Spin conditions in density-matrix bounds: ClBeF with Be–Cl at 2.2 Å, (8e, 8o)

The model geometry is linear, with these bond lengths in Å: Be–F 1.39; Be–Cl 1.81. From there Be–Cl is set to 2.2 Å, the pieces moving rigidly. H is the Coulomb Hamiltonian of 8 electrons in the 8 natural orbitals of a CASSCF/def2-SVP solution, averaged equally over ³A₁ and ¹A₁, with 11 inner orbitals (7 a₁, 2 b₁, 2 b₂) kept full. This finite model is defined by its integrals in double precision, and its lower bounds say nothing about the continuum.

Orbitals (C2v labels; main atomic weights; outer means beyond the valence shells):
1 (a₁): σ on F; F 2p 85%
2 (b₁), 3 (b₂): F 2pπ
4 (a₁): σ(Be–Cl); Cl 3p 80%, Be 2s 14%
5 (a₁): σ*(Be–Cl); Be 2s 66%, Cl 3p 19%
6 (b₁), 7 (b₂): partly outer F pπ
8 (a₁): partly outer F pσ

The determinant Φ with occupations |22211000⟩ and unpaired spins up lies at −573.2161 hartree. E is H's lowest triplet eigenvalue, in millihartree (mEh) from there, and −E will be called the correlation energy. How much does each way of imposing the spin tighten the lower bound, and can the bounds order the triplet and the singlet of this H?

Energy bounds are rounded outwards (lower ones down, upper ones up). The gaps and percentages that follow come from the printed numbers.

⟨H⟩ is linear in the one- and two-electron density matrices (the moments), so its minimum under conditions that every state obeys is a lower bound, here certified in interval arithmetic. The minimizing moments are called the optimum. With annihilators a, occupations n = a†a and their total N, ⟨B†B⟩ ≥ 0 for any linear combination B of monomials aa (D), a†a† (Q) or a†a (G). For aaa (T1) or a†aa (T2), the three-electron terms cancel in ⟨B†B + BB†⟩ ≥ 0. T2′ is ⟨B†B + CC†⟩ ≥ 0, where C is of type a†aa and B adds single annihilators to it.

Full CI (584 ³A₁ functions) gives a state Ψ with the leading weights |22211000⟩ 0.971, |21111110⟩ 0.0060, |11211101⟩ 0.0050, |12111011⟩ 0.0050, |20211200⟩ 0.0035, |22011020⟩ 0.0035 and occupations 1.982, 1.980, 1.980, 1.000, 1.000, 0.019, 0.019, 0.018. Ψ proves E ≤ −97.601 and is numerically exact, so a lower bound's gap to that is its own slack. The lowest singlet (¹A₁, led by |22220000⟩ 0.960, |22202000⟩ 0.011) is at most −334.128, the lowest quintet (⁵A₁, led by |21211100⟩ 0.465, |22111010⟩ 0.465) is at most 887.5 and the lowest septet (⁷A₁, led by |21111110⟩ 0.889, |11211101⟩ 0.048) is at most 1902.1.

With only ⟨X(N − 8)⟩ = 0, for X = 1 or a†a, every spin is admitted, so the singlet caps the bound at −334.128. ⟨X(S_z − 1)⟩ = 0 admits every S ≥ 1. ⟨S²⟩ = 2 on spin-averaged moments admits mixtures, such as 5/6 singlet and 1/6 septet (5/6×0 + 1/6×12 = 2). Those trial states give 5/6×(−334.128) + 1/6×1902.1 ≈ 38.6, which is above E, so this mixture does no harm. One can also fix ⟨S²⟩ together with any S_z of the triplet. In the top component, S_z = 1, which is Ψ's and has 5 ↑ and 3 ↓ electrons, ⟨S₋S₊⟩ = 2 − 1×2 = 0, so ⟨XS₊⟩ = 0 as well.

Lower bounds on E, with gaps over the correlation energy (– was not run):
imposed | moments | DQG | DQG+T1 | DQG+T1+T2′ | seconds | ⟨S²⟩ at DQG
no spin | 352 | −337 (245%) | −336 (244%) | −335 (243%) | 0.1/0.3/1.7 | 0.00
S², averaged | 352 | −118.2 (21%) | −99.63 (2.1%) | −98.588 (1.0%) | 0.1/0.3/2.1 | 2.00
S_z = 1 alone | 876 | −99.352 (1.8%) | −98.908 (1.3%) | – | 0.9/1.9 | 2.00
S², S_z = 0 | 876 | −118.2 (21%) | −99.507 (2.0%) | – | 0.8/1.4 | 2.00
S², S_z = 1, S₊ | 876 | −99.326 (1.8%) | −98.898 (1.3%) | −97.794 (0.20%) | 0.8/1.4/9.8 | 2.00

The top component closes 92% of the averaged DQG gap. In a true triplet, the projection theorem gives that component's n↑, n↓ = n/2 ± 1/2 ⟨s·S⟩ for an orbital with occupation n and spin s. At the DQG optima (uncertified):
orbital | n↑, n↓ in Ψ | top component | averaged n | averaged ⟨s·S⟩ | implied n↑, n↓
1 | 0.991, 0.991 | 0.991, 0.990 | 1.969 | 0.023 | 0.996, 0.973
2 | 0.990, 0.990 | 0.990, 0.989 | 1.957 | 0.038 | 0.998, 0.960
3 | 0.990, 0.990 | 0.990, 0.989 | 1.957 | 0.038 | 0.998, 0.960
4 | 1.000, 0.000 | 1.000, 0.001 | 1.129 | 0.911 | 1.020, 0.109
5 | 0.999, 0.001 | 0.999, 0.001 | 0.900 | 0.931 | 0.916, −0.016
6 | 0.010, 0.010 | 0.011, 0.010 | 0.031 | 0.022 | 0.027, 0.005
7 | 0.010, 0.010 | 0.011, 0.010 | 0.031 | 0.022 | 0.027, 0.005
8 | 0.009, 0.009 | 0.010, 0.009 | 0.025 | 0.015 | 0.020, 0.005
No triplet has n₄↑ = 1.020 or n₅↓ = −0.016.

Even in the top component, the DQG optimum violates T1, for example on orbitals 4 [σ(Be–Cl)], 5 [σ*(Be–Cl)] and 8 [partly outer F pσ]. For B = a₈↑a₅↑a₄↓ (braces are anticommutators), {B†, B} = n₄↓n₅↑n₈↑ + (1−n₄↓)(1−n₅↑)(1−n₈↑) = 1 − n₄↓ − n₅↑ − n₈↑ + n₄↓n₅↑ + n₄↓n₈↑ + n₅↑n₈↑ has the mean 0.0001 in Ψ, but −0.0004 in that optimum. Alone, this inequality gives E ≥ −99.313, closing 0.8% of the gap.

There too, the DQG optimum violates T2, for example on orbitals 2 [F 2pπ], 4 [σ(Be–Cl)], 5 [σ*(Be–Cl)], 6 [partly outer F pπ] and 8 [partly outer F pσ]. Take B₁ = a†₆↑a₈↑a₄↓ and B₂ = a†₂↑a₅↑a₄↓.
rounded mean of | Ψ | DQG
{B₁†, B₁} = n₄↓(1−n₆↑)n₈↑ + (1−n₄↓)n₆↑(1−n₈↑) = n₆↑ − n₄↓n₆↑ + n₄↓n₈↑ − n₆↑n₈↑ | 0.0088 | 0.0090
{B₂†, B₂} = (1−n₂↑)n₄↓n₅↑ + n₂↑(1−n₄↓)(1−n₅↑) | 0.0004 | 0.0000
{B₁†, B₂} = [n₄↓ + (1−n₄↓)]a†₂↑a†₈↑a₆↑a₅↑ = a†₂↑a†₈↑a₆↑a₅↑ | 0.0016 | 0.0018
In the last column B₂ has a mean square of about zero, which by Cauchy–Schwarz leaves no room for such a cross term. For B = B₁ − 4B₂, ⟨B†B + BB†⟩ = 0.0090 + 16×0.0000 − 8×0.0018 = −0.0054, against 0.0024 in Ψ. Alone, this 2×2 block gives E ≥ −99.315, closing 0.6% of the gap.

With averaged moments, the DQG optimum violates T1, for example on orbitals 4 [σ(Be–Cl)] and 5 [σ*(Be–Cl)]. For B = a₅↓a₅↑a₄↑, {B†, B} = n₄↑n₅↑n₅↓ + (1−n₄↑)(1−n₅↑)(1−n₅↓) = 1 − n₄↑ − n₅↑ − n₅↓ + n₄↑n₅↑ + n₄↑n₅↓ + n₅↑n₅↓ has the mean 0.001 in the averaged Ψ, but −0.007 in that optimum.

The singlet is bounded with averaged moments and ⟨S²⟩ = 0. With the top component's bounds and the two trial energies, that encloses its height above the triplet.
conditions | singlet ≥ | at least | at most
DQG | −336.74 | −336.74 − (−97.601) = −239.139 | −334.128 − (−99.326) = −234.802
DQG+T1 | −335.711 | −335.711 − (−97.601) = −238.110 | −334.128 − (−98.898) = −235.230
DQG+T1+T2′ | −334.353 | −334.353 − (−97.601) = −236.752 | −334.128 − (−97.794) = −236.334
DQG proves that the singlet is the lower of the two in these orbitals, and the last rung pins the splitting to a width of 0.418, or 0.18% of the trial energies' difference.